Weighted cluster bounds for the infinite-U Hubbard model on the chain at n = 5/6

Spin-½ electrons move on an infinite one-dimensional lattice, and the operators c are projected so that no site is doubly occupied. The bonds are j–(j+1). Each site has two bonds.

  H = −Σ_bonds t T_ij,

with T_ij = Σ_σ (c†_iσ c_jσ + h.c.) and n_i = n_i↑ + n_i↓. Here t = 1. There are n = 5/6 electrons per site, and e is the ground-state energy per site. How well do clusters of 2 to 10 sites bound e from below?

Bounds are rounded outwards (lower ones down, upper ones up). Unless stated otherwise, gaps and percentages come from the printed numbers.

Single bonds. First write H as a sum of two-site operators h.
  1 per cell: h = −T_12. With N = 0 to 2 electrons the lowest levels are 0, −1 and 0.
A bond holds N = 5/3 on average, and the cheapest mixture has N = 1 and 2, with weights 1/3 and 2/3, so e ≥ 1/3 × (−1) + 2/3 × (0) ≥ −0.3334.

Upper bounds come from trial states. Uncorrelated sites, filled at random, have energy 0. A Fermi sea with one fixed spin direction on each site (a net spin of 0.42 per site) gives e ≤ −0.31830. Matrix-product states of bond dimension 16 and 40 give e ≤ −0.31829 and −0.31830, the last with Sᶻ = 5/12 per cell. A gap is the distance from a lower bound to −0.31830, relative to the energy 0.31830 gained over the uncorrelated sites.

Anderson's clusters. Averaging a ground state over the lattice's symmetries keeps its energy and gives equivalent terms equal means. So if a cluster operator h has the same total coefficient, for each type of term, as one cell of H − μ Σ n_i, then e − (5/6)μ = ⟨h⟩, which is at least the lowest level λ of h over all sectors of particle number and Sᶻ. Each bound has its own best μ, and a cluster's means refer to a mixture of the lowest states of h with the right density. The table gives the lower bound on e when each total is shared equally, and when the shares are optimized.
row | sites | bonds | largest sector | equal weights | optimized | gap | seconds
(a) | 0 1 2 | 2 | 6 | −0.35356 | −0.33334 | 4.7% | <0.1
(b) | 0 1 2 3 | 3 | 12 | −0.35957 | −0.33334 | 4.7% | <0.1
(c) | 0 1 2 3 4 | 4 | 30 | −0.36085 | −0.33334 | 4.7% | <0.1
(d) | 0 1 2 3 4 5 | 5 | 90 | −0.36039 | −0.33334 | 4.7% | <0.1
(e) | 0 1 2 3 4 5 6 | 6 | 210 | −0.34725 | −0.32684 | 2.7% | 0.3
(f) | 0 1 2 3 4 5 6 7 | 7 | 560 | −0.34145 | −0.32392 | 1.8% | 0.6
(g) | 0 1 2 3 4 5 6 7 8 | 8 | 1680 | −0.33890 | −0.32263 | 1.4% | 0.8
(h) | 0 1 2 3 4 5 6 7 8 9 | 9 | 4200 | −0.33786 | −0.32212 | 1.2% | 5
With equal weights (b), (c) and (d) each lose to some smaller cluster. Optimized, (a) with 3 sites beats every equal-weight row.

Number the sites as listed, from 1. Row (g) has bonds 12 23 34 45 56 67 78 89. In its certificate, at μ = 1.76, h is the sum over rows of the coefficient times the average of the operators.
operators | equal share | mean at equal shares (uncertified) | optimized coefficient, rounded
T_ij, total −1:
  T_12, T_89 | 1/4 | 0.18 | −0.1
  T_23, T_78 | 1/4 | 0.37 | −0.22
  T_34, T_67 | 1/4 | 0.42 | −0.31
  T_45, T_56 | 1/4 | 0.38 | −0.37
n_i, total −1.76:
  n_1, n_9 | 2/9 | 0.95 | −0.08
  n_2, n_8 | 2/9 | 0.84 | −0.28
  n_3, n_7 | 2/9 | 0.78 | −0.47
  n_4, n_6 | 2/9 | 0.78 | −0.6
  n_5 | 1/9 | 0.80 | −0.33
With 0, 1, 2, … electrons the lowest levels are about 0.00, −0.61, −1.05, −1.37, −1.58, −1.70, −1.765, −1.789, −1.789, −1.760. The proved minimum gives e ≥ −1.78940 + 1.76 × 5/6 ≥ −0.32274. A separate certificate, not shown, has less rounded coefficients, and its own minimum over all particle numbers gives −0.32263. Equal weights let ⟨T_34⟩ exceed ⟨T_12⟩ by 0.24, and the optimum brings both to about 0.32.

Reweighting (g) gains 0.01627, or 79% of its gap at equal weights. By the unrounded bounds of separate runs, reweighting only n_i gives 91% of that gain and only T_ij gives 70%.

Result: −0.32212 ≤ e ≤ −0.31830, a gap of 1.2%. The lower bound comes from row (h), by a separate certificate that is not shown.